Exactly solvable pieces for the spin-3/2 Heisenberg model on a partly diamond-decorated martini lattice, J = (1, 1, 1/4, 1/2)

Spins 3/2 sit on the infinite martini lattice with each bond of one kind replaced by a bonded pair of sites, each joined to both its ends. Its 2D cell has ten sites (A, B1 to B3, C1 to C6), and C1(1,0) is C1 shifted by (1,0) cells. Each cell's 18 bonds form four symmetry classes:
class 1, J₁ = 1: B1–B2, B1–B3, B2–B3 (original bonds, making triangles)
class 2, J₂ = 1: B1–C4, B1–C5, B2–C1, B2–C3, B3–C2, B3–C6 (making three-site paths)
class 3, J₃ = 1/4: A–C1(1,0), A–C2, A–C3(1,0), A–C4(0,1), A–C5(0,1), A–C6 (making six-arm stars)
class 4, J₄ = 1/2: C1–C3, C2–C6, C4–C5 (making dimers)
H = Σ J Sᵢ·Sⱼ counts each bond once, with ħ = 1. Bound the ground-state energy per site, e.

Decimal bounds are rounded outwards (lower ones down, upper ones up). Gaps and percentages come from the printed numbers.

Let cₖ be the mean of ⟨S·S⟩ over class k. The classes have 3/10, 3/5, 3/5 and 3/10 bonds per site, so e = (3/10)c₁ + (3/5)c₂ + (3/20)c₃ + (3/20)c₄. An operator inequality on a small piece, averaged over its symmetry copies, constrains c₁, c₂, c₃ and c₄ in any state. Minimizing e under such constraints gives a lower bound. A piece's sites are numbered as listed, and a sum of spins shares its letter with its quantum number.

Single bonds allow −15/4 ≤ c₁, c₂, c₃, c₄ ≤ 9/4, so e ≥ −9/2, with the optimum c = (−15/4, −15/4, −15/4, −15/4).

Stars.
(a) On the three-arm star {B1, B2, C4, C5}, K = S₂+S₃+S₄ and T = S₁+K give S₁·K = (1/2)T(T+1) − (1/2)K(K+1) − 15/8, with minimum −33/4 at (K, T) = (9/2, 3) (next −27/4 at (7/2, 2), then −21/4 at (5/2, 1)). Its bonds 1–2 (class 1) and 1–3, 1–4 (class 2) give c₁ + 2c₂ ≥ −33/4, which the last optimum's −45/4 violates.
(b) The three-arm star {C1, B2, C3, A(−1,0)} has the levels of (a). Its bonds 1–2 (class 2), 1–4 (class 3) and 1–3 (class 4) give c₂ + c₃ + c₄ ≥ −33/4, which the last optimum's −45/4 violates.
(c) On the four-arm star {B1, B2, B3, C4, C5}, K = S₂+S₃+S₄+S₅ and T = S₁+K give S₁·K = (1/2)T(T+1) − (1/2)K(K+1) − 15/8, with minimum −21/2 at (K, T) = (6, 9/2) (next −9 at (5, 7/2), then −15/2 at (4, 5/2)). Its bonds 1–2, 1–3 (class 1) and 1–4, 1–5 (class 2) give 2c₁ + 2c₂ ≥ −21/2, which the last optimum's −15 violates.
By (a), (b) and (c), e = (3/20)(c₁ + 2c₂) + (3/20)(c₂ + c₃ + c₄) + (3/40)(2c₁ + 2c₂) ≥ −99/80 − 99/80 − 63/80 = −261/80, now at c = (−9/4, −3, −5/2, −11/4).

Simplices.
(d) On the triangle {B1, B2, B3}, T = S₁+S₂+S₃ gives S₁·S₂ + S₁·S₃ + S₂·S₃ = (1/2)T(T+1) − 45/8, with minimum −21/4 at T = 1/2 (next −15/4 at 3/2, then −5/4 at 5/2). Its three bonds of class 1 give 3c₁ ≥ −21/4, which the last optimum's −27/4 violates.
(e) The triangle {B2, C1, C3} has the levels of (d). Its bonds 1–2, 1–3 (class 2) and 2–3 (class 4) give 2c₂ + c₄ ≥ −21/4, which the last optimum's −35/4 violates.
The new optimum also rests on pieces of an earlier kind.
(f) On the two-arm star {B1, C4, C5}, K = S₂+S₃ and T = S₁+K give S₁·K = (1/2)T(T+1) − (1/2)K(K+1) − 15/8, with minimum −6 at (K, T) = (3, 3/2) (next −9/2 at (2, 1/2), then −7/2 at (3, 5/2)). Its two bonds of class 2 give 2c₂ ≥ −6, which the last optimum's −6 just meets.
(g) On the six-arm star {A, C2, C6, C1(1,0), C3(1,0), C4(0,1), C5(0,1)}, K = S₂+…+S₇ and T = S₁+K give S₁·K = (1/2)T(T+1) − (1/2)K(K+1) − 15/8, with minimum −15 at (K, T) = (9, 15/2) (next −27/2 at (8, 13/2), then −12 at (7, 11/2)). Its six bonds of class 3 give 6c₃ ≥ −15, which the last optimum's −15 just meets.
By (f), (g), (d) and (e), e = (3/20)(2c₂) + (1/40)(6c₃) + (1/10)(3c₁) + (3/20)(2c₂ + c₄) ≥ −9/10 − 3/8 − 21/40 − 63/80 = −207/80, now at c = (−7/4, −3, −5/2, 3/4).

Complete multipartite pieces gain nothing, as c = (−7/4, −3, −5/2, 3/4) still satisfies the one inequality kept for these pieces: 2c₂ + 2c₃ ≥ −12, from equal weights on the square {A, B3, C2, C6} (opposite corners first).

Pieces with weighted inner bonds.
(h) On the triangle {B1, C4, C5}, K = S₂+S₃ and T = S₁+K give 2S₁·K + S₂·S₃ = T(T+1) − (1/2)K(K+1) − 15/2, with minimum −39/4 at (K, T) = (2, 1/2) and (3, 3/2) (next −31/4 at (1, 1/2), then −27/4 at (2, 3/2)). Its bonds 1–2, 1–3 (class 2) and 2–3 (class 4), counted with their weights, give 4c₂ + c₄ ≥ −39/4, which the last optimum's −45/4 violates.
(i) On the bow tie {B1, C4, C5, B2, B3}, K = S₂+S₃, L = S₄+S₅, M = K+L and T = S₁+M give 4S₁·M + 3S₄·S₅ + 2S₂·S₃ = 2T(T+1) − 2M(M+1) + (3/2)L(L+1) + K(K+1) − 105/4, with minimum −135/4 at (K, L, M, T) = (2, 1, 3, 3/2), (2, 2, 4, 5/2), (3, 1, 4, 5/2) and (3, 2, 5, 7/2) (next −127/4 at (1, 1, 2, 1/2) and (1, 2, 3, 3/2)). Its bonds 1–4, 1–5, 4–5 (class 1), 1–2, 1–3 (class 2) and 2–3 (class 4), counted with their weights, give 11c₁ + 8c₂ + 2c₄ ≥ −135/4, which the last optimum's −167/4 violates.
By (g), (h) and (i), e = (1/40)(6c₃) + (21/220)(4c₂ + c₄) + (3/110)(11c₁ + 8c₂ + 2c₄) ≥ −3/8 − 819/880 − 81/88 = −1959/880, now at c = (−57/44, −3, −5/2, 9/4).

Trial states give upper bounds.
Point the spins in a plane, with A at 0°, B1 at 120°, B2 at 240°, B3 at 0°, C1 at 60°, C2 at 180°, C3 at 60°, C4 at 300°, C5 at 300°, C6 at 180°, and turn them by 120° and 240° per cell along the two axes. Then c₁ = (9/4)cos 120°, c₂ = (9/4)cos 180°, c₃ = (9/4)cos 180° and c₄ = (9/4)cos 0°, so e ≤ −27/16 = −1.6875.
Put B2, C2, C4, C5 and C6 down and A, B1, B3, C1 and C3 up, reversing with each step along the first axis. Then 2 of 3, 6 of 6, 6 of 6 and 0 of 3 bonds are antiparallel, so c = (−3/4, −9/4, −9/4, 9/4) and e ≤ −63/40 = −1.575.
On each antiparallel bond of class 1 or 2, with i up and j down, now apply exp(−2iθ SˣᵢSʸⱼ), and write s = sin θ, u = cos θ. These gates commute, and a partner of spin S shortens a site's mean spin by u^(2S). Summing 2S over a site's partners gives m = 0 (A), 9 (B1, B3), 12 (B2) and 3 (C1, C2, C3, C4, C5, C6). With g = uᵐ⁻¹, a gated bond's ⟨S·S⟩ is multiplied by gᵢgⱼ + s(gᵢ + gⱼ), and any other's by u^(2S) for each partner that its ends don't share:
  c₁ = (3/4)u¹² − (3/2)u¹⁹ − (3/2)su⁸ − (3/2)su¹¹
  c₂ = −(3/2)u¹⁰ − (3/4)u¹³ − (9/4)su² − (3/2)su⁸ − (3/4)su¹¹
  c₃ = −(9/4)u³
  c₄ = 9/4
At s = 0.15, c ≈ (−0.9580, −2.6201, −2.1745, 2.25) and e ≤ −1.8481.
Or isolate the triangles {B1, C4, C5}, {B2, C1, C3} and {B3, C2, C6}, repeated in every cell, and leave the other spin unpolarized. Rotation-averaged ground states make all other bonds vanish. On {B1, C4, C5}, K = S₂+S₃ and T = S₁+K give S₁·K + (1/2)S₂·S₃ = (1/2)T(T+1) − (1/4)K(K+1) − 15/4, with minimum −39/8 at (K, T) = (2, 1/2) and (3, 3/2). So e ≤ (−3 × 39/8)/10 = −117/80 = −1.4625.

Each row keeps the pieces above it, except in the last column. Gaps run from the exact fractions above to the −1.8481 of the gated state, relative to its magnitude.
pieces added | inequalities kept for these pieces (the strongest for each left side) | e ≥ | gap | e ≥ from these and single bonds
single bonds | 8 | −4.5000 | 143% | −4.5000
stars | 10 | −3.2625 | 77% | −3.2625
simplices | 3 | −2.5875 | 40% | −3.0000
complete multipartite pieces | 1 | −2.5875 | 40% | −4.2750
pieces with weighted inner bonds | 102 | −2.2262 | 20% | −2.2262
The last column also rests on:
  12c₃ + 3c₄ ≥ −93/4, from weights 2 (1–2, 1–3, 1–4, 1–5, 1–6, 1–7) and 1 (2–3, 4–5, 6–7) on the three-triangle windmill {A, C2, C6, C1(1,0), C3(1,0), C4(0,1), C5(0,1)}
  for simplices, e = (3/10)c₂ + (3/20)c₃ + (1/10)(3c₁) + (3/20)(2c₂ + c₄) ≥ −9/8 − 9/16 − 21/40 − 63/80 = −3
  for complete multipartite pieces, e = (3/10)c₁ + (9/20)c₂ + (3/20)c₄ + (3/40)(2c₂ + 2c₃) ≥ −9/8 − 27/16 − 9/16 − 9/10 = −171/40
  for pieces with weighted inner bonds, e = (3/80)(−c₄) + (21/220)(4c₂ + c₄) + (3/110)(11c₁ + 8c₂ + 2c₄) + (1/80)(12c₃ + 3c₄) ≥ −27/320 − 819/880 − 81/88 − 93/320 = −1959/880
Of the inequalities kept in all rows together, 105 aren't printed above, as no bound in the table needs them.

So −2.2262 ≤ e ≤ −1.8481. The gated state leaves slack 1.9530 in (g), 1.5196 in (h) and 6.7512 in (i). Multiplied by 1/40, 21/220 and 3/110, that is 13%, 38% and 49% of the gap of 0.3781. With e ≤ −1.8481, single bonds and the lettered inequalities force −1.750 ≤ c₁ ≤ −0.035; −3.000 ≤ c₂ ≤ −0.642; −2.500 ≤ c₃ ≤ 0.021.